A local average in the two-species Widom–Rowlinson gas on the kagome lattice

The infinite kagome lattice has sites A, B and C in each cell (x,y). The bonds are A–B, A–B(−1,0), A–C, A–C(0,−1), B–C, B–C(1,−1) and their translates, where a bare letter means cell 0. Each site is empty (0, with n = 0) or holds a particle a or b (n = 1). cᵢⱼ is 1 for two particles of different species and otherwise 0. The Boltzmann weight has a factor (1 − cᵢⱼ) for each bond. Bound ⟨nᵢ⟩ on site A, averaged over the lattice's symmetries, in any periodic Gibbs state.

Bounds are rounded outwards (lower ones down, upper ones up), and the gaps between them come from the printed numbers.

Averaging over lattice symmetries and permuting the species keeps a state Gibbs. In a Gibbs state any finite set of free sites has Boltzmann probabilities given its boundary (the Dobrushin–Lanford–Ruelle equations), but the boundary's distribution is unknown. So any quantity's average lies between its least and greatest conditional mean, and terms that average to zero by symmetry may be added to it first. The tables give these conditional means, with one boundary state for each distinct row of means, and in each ⟨X⟩ is the wanted average. Boundary states that break an exclusion, or leave the free sites no allowed state, cannot occur and are left out.

Let site 0 = A be free, with the boundary 1 = B, 2 = B(−1,0), 3 = C, 4 = C(0,−1). Take X = n₀, Y = (n₁ + n₂ + n₃ + n₄)/4, V = (n₀n₁ + n₀n₂ + n₀n₃ + n₀n₄)/4 and W = (n₁n₃ + n₂n₄)/2. By symmetry ⟨X⟩ = ⟨Y⟩ and ⟨V⟩ = ⟨W⟩.
boundary | odds 0:a:b | X | Y | V | W | X − (4/7)(X − Y) + (2/7)(V − W) | X − (1/5)(X − Y) + (1/7)(V − W)
0000 | 1:1:1 | 2/3 | 0 | 0 | 0 | 2/7 | 0.533
000a | 1:1:0 | 1/2 | 1/4 | 1/8 | 0 | 0.393 | 0.468
00aa | 1:1:0 | 1/2 | 1/2 | 1/4 | 0 | 0.571 | 15/28
00ab | 1:0:0 | 0 | 1/2 | 0 | 0 | 2/7 | 0.100
0a0a | 1:1:0 | 1/2 | 1/2 | 1/4 | 1/2 | 0.429 | 0.464
0aaa | 1:1:0 | 1/2 | 3/4 | 3/8 | 1/2 | 0.607 | 0.532
0aba | 1:0:0 | 0 | 3/4 | 0 | 1/2 | 2/7 | 0.079
aaaa | 1:1:0 | 1/2 | 1 | 1/2 | 1 | 0.643 | 0.529
abab | 1:0:0 | 0 | 1 | 0 | 1 | 2/7 | 0.057
X − (4/7)(X − Y) + (2/7)(V − W) is least at 0000, 00ab and two other rows, so ⟨X⟩ ≥ 2/7. X − (1/5)(X − Y) + (1/7)(V − W) is greatest at 00aa, so ⟨X⟩ ≤ 15/28.

Let sites 0 = B(−1,0) and 1 = A be free, with the boundary 2 = A(−1,0), 3 = C(−1,0), 4 = C(0,−1), 5 = B, 6 = C. Take X = (n₀ + n₁)/2, Y = (n₂ + n₃ + n₄ + n₅ + n₆)/5, V = n₀n₁ and W = (n₀n₂ + n₀n₃ + n₀n₄ + n₁n₄ + n₁n₅ + n₁n₆ + n₂n₃ + n₅n₆)/8. By symmetry ⟨X⟩ = ⟨Y⟩ and ⟨V⟩ = ⟨W⟩.
boundary | odds 00:0a:0b:a0:aa:b0:bb | X | Y | V | W | X − (4/5)(X − Y) + (3/4)(V − W) | X − (6/31)(X − Y) + (5/24)(V − W)
00000 | 1:1:1:1:1:1:1 | 4/7 | 0 | 2/7 | 0 | 0.329 | 1355/2604
0000a | 1:1:0:1:1:1:0 | 1/2 | 1/5 | 1/5 | 1/20 | 0.373 | 0.473
000aa | 1:1:0:1:1:1:0 | 1/2 | 2/5 | 1/5 | 9/40 | 0.401 | 0.475
00a00 | 1:1:0:1:1:0:0 | 1/2 | 1/5 | 1/4 | 1/8 | 0.354 | 0.468
00a0a | 1:1:0:1:1:0:0 | 1/2 | 2/5 | 1/4 | 3/16 | 0.467 | 0.494
00a0b | 1:0:0:1:0:0:0 | 1/4 | 2/5 | 0 | 1/16 | 517/1600 | 0.266
00aaa | 1:1:0:1:1:0:0 | 1/2 | 3/5 | 1/4 | 3/8 | 0.486 | 0.493
00abb | 1:0:0:1:0:0:0 | 1/4 | 3/5 | 0 | 3/16 | 0.389 | 0.279
0a00a | 1:1:0:1:1:0:0 | 1/2 | 2/5 | 1/4 | 1/8 | 0.514 | 0.507
0a00b | 1:0:1:1:0:0:0 | 1/3 | 2/5 | 0 | 1/12 | 0.324 | 0.329
0a0aa | 1:1:0:1:1:0:0 | 1/2 | 3/5 | 1/4 | 5/16 | 0.533 | 0.506
0a0bb | 1:0:1:1:0:0:0 | 1/3 | 3/5 | 0 | 1/4 | 0.359 | 0.333
0aa0a | 1:1:0:1:1:0:0 | 1/2 | 3/5 | 1/4 | 1/4 | 0.580 | 0.519
0aa0b | 1:0:0:1:0:0:0 | 1/4 | 3/5 | 0 | 1/8 | 0.436 | 0.292
0aaaa | 1:1:0:1:1:0:0 | 1/2 | 4/5 | 1/4 | 7/16 | 0.599 | 0.519
0aabb | 1:0:0:1:0:0:0 | 1/4 | 4/5 | 0 | 1/4 | 0.503 | 0.304
0ab0a | 1:0:0:0:0:0:0 | 0 | 3/5 | 0 | 0 | 0.480 | 0.116
0abaa | 1:0:0:0:0:0:0 | 0 | 4/5 | 0 | 1/8 | 0.546 | 0.129
0abbb | 1:0:1:0:0:0:0 | 1/4 | 4/5 | 0 | 5/16 | 0.456 | 0.291
aa0aa | 1:1:0:1:1:0:0 | 1/2 | 4/5 | 1/4 | 1/2 | 0.553 | 0.506
aa0bb | 1:0:1:1:0:0:0 | 1/3 | 4/5 | 0 | 5/12 | 0.394 | 0.337
aaaaa | 1:1:0:1:1:0:0 | 1/2 | 1 | 1/4 | 5/8 | 0.619 | 0.519
aaabb | 1:0:0:1:0:0:0 | 1/4 | 1 | 0 | 7/16 | 0.522 | 0.304
aabaa | 1:0:0:0:0:0:0 | 0 | 1 | 0 | 1/4 | 0.613 | 0.141
X − (4/5)(X − Y) + (3/4)(V − W) is least at 00a0b, so ⟨X⟩ ≥ 517/1600. X − (6/31)(X − Y) + (5/24)(V − W) is greatest at 00000, so ⟨X⟩ ≤ 1355/2604.

Let sites 0 = C(0,−1), 1 = B(−1,0) and 2 = A be free, with the boundary 3 = A(0,−1), 4 = B(0,−1), 5 = A(−1,0), 6 = C(−1,0), 7 = B, 8 = C. Take X = (n₀ + n₁ + n₂)/3, Y = (n₀n₁ + n₀n₂ + n₁n₂)/3, V = (n₀n₃ + n₀n₄ + n₁n₅ + n₁n₆ + n₂n₇ + n₂n₈)/6 and W = (n₃n₄ + n₅n₆ + n₇n₈)/3. By symmetry ⟨Y⟩ = ⟨V⟩ and ⟨Y⟩ = ⟨W⟩.
boundary | X | Y | V | W | X − (5/8)(Y − V) + (1/11)(Y − W) | X − (1/8)(Y − V) + (1/30)(Y − W)
000000 | 8/15 | 4/15 | 0 | 0 | 0.391 | 229/450
00000a | 16/33 | 7/33 | 2/33 | 0 | 0.409 | 0.473
0000aa | 16/33 | 7/33 | 4/33 | 1/3 | 0.417 | 0.469
000a0a | 13/27 | 2/9 | 4/27 | 0 | 0.455 | 0.480
000a0b | 8/21 | 2/21 | 2/21 | 0 | 0.390 | 0.384
000aaa | 13/27 | 2/9 | 2/9 | 1/3 | 0.471 | 0.478
000abb | 8/21 | 2/21 | 1/7 | 1/3 | 0.389 | 0.379
00aaaa | 13/27 | 2/9 | 8/27 | 2/3 | 0.487 | 0.476
00aabb | 8/21 | 2/21 | 4/21 | 2/3 | 359/924 | 0.374
0a0a0a | 1/2 | 1/4 | 1/4 | 0 | 0.523 | 0.508
0a0a0b | 1/3 | 1/15 | 1/6 | 0 | 0.402 | 0.348
0a0aaa | 1/2 | 1/4 | 1/3 | 1/3 | 0.545 | 0.508
0a0abb | 1/3 | 1/15 | 1/5 | 1/3 | 0.392 | 0.341
0a0baa | 1/3 | 1/15 | 7/30 | 1/3 | 0.413 | 0.345
0aaaaa | 1/2 | 1/4 | 5/12 | 2/3 | 0.566 | 0.507
0aaabb | 1/3 | 1/15 | 4/15 | 2/3 | 0.404 | 0.338
0abbbb | 1/3 | 1/15 | 3/10 | 2/3 | 0.425 | 0.343
aaaaaa | 1/2 | 1/4 | 1/2 | 1 | 0.588 | 0.506
aaaabb | 1/3 | 1/15 | 1/3 | 1 | 0.415 | 0.336
X − (5/8)(Y − V) + (1/11)(Y − W) is least at 00aabb, so ⟨X⟩ ≥ 359/924. X − (1/8)(Y − V) + (1/30)(Y − W) is greatest at 000000, so ⟨X⟩ ≤ 229/450.

Using every such identity gives a linear program for the boundary states' probabilities. Each row below adds one set of free sites, which replaces any that it contains. Gaps are relative to |⟨nᵢ⟩|, which is 0.437 at the Monte Carlo estimate.
region added | unknowns | ⟨nᵢ⟩ ≥ | ⟨nᵢ⟩ ≤ | gap | time
each single site | 11 | 0.285 | 0.534 | 57% | <0.01 s
B(−1,0), A | 44 | 0.349 | 0.508 | 36% | 0.01 s
C(0,−1), B(−1,0), A | 37 | 0.390 | 0.508 | 27% | 0.01 s
A, B, A(1,0) | 158 | 0.390 | 0.497 | 24% | 0.06 s
B(0,−1), C(0,−1), A(1,−1), A | 453 | 0.408 | 0.476 | 16% | 0.8 s
B(0,−1), C(0,−1), A(1,−1), A, B | 525 | 0.408 | 0.476 | 16% | 1 s
B(0,−1), C(0,−1), A(1,−1), C(1,−1), A, B | 210 | 0.408 | 0.476 | 16% | 0.2 s

In row 4, the range is [0.000, 0.556] from one region and its own symmetries alone, [0.370, 0.508] with identities between single sites and [0.390, 0.497] with those between pairs. The largest shifts, in total variation, that each neighbour alone can cause in a site's distribution sum to as much as 4×1/2 = 2.00, so Dobrushin's criterion does not apply. With an added weight w^(nᵢ) for each site, row 4 gives [0.364, 0.445] at w = 4/5, [0.374, 0.466] at w = 7/8, [0.406, 0.529] at w = 8/7 and [0.416, 0.550] at w = 5/4.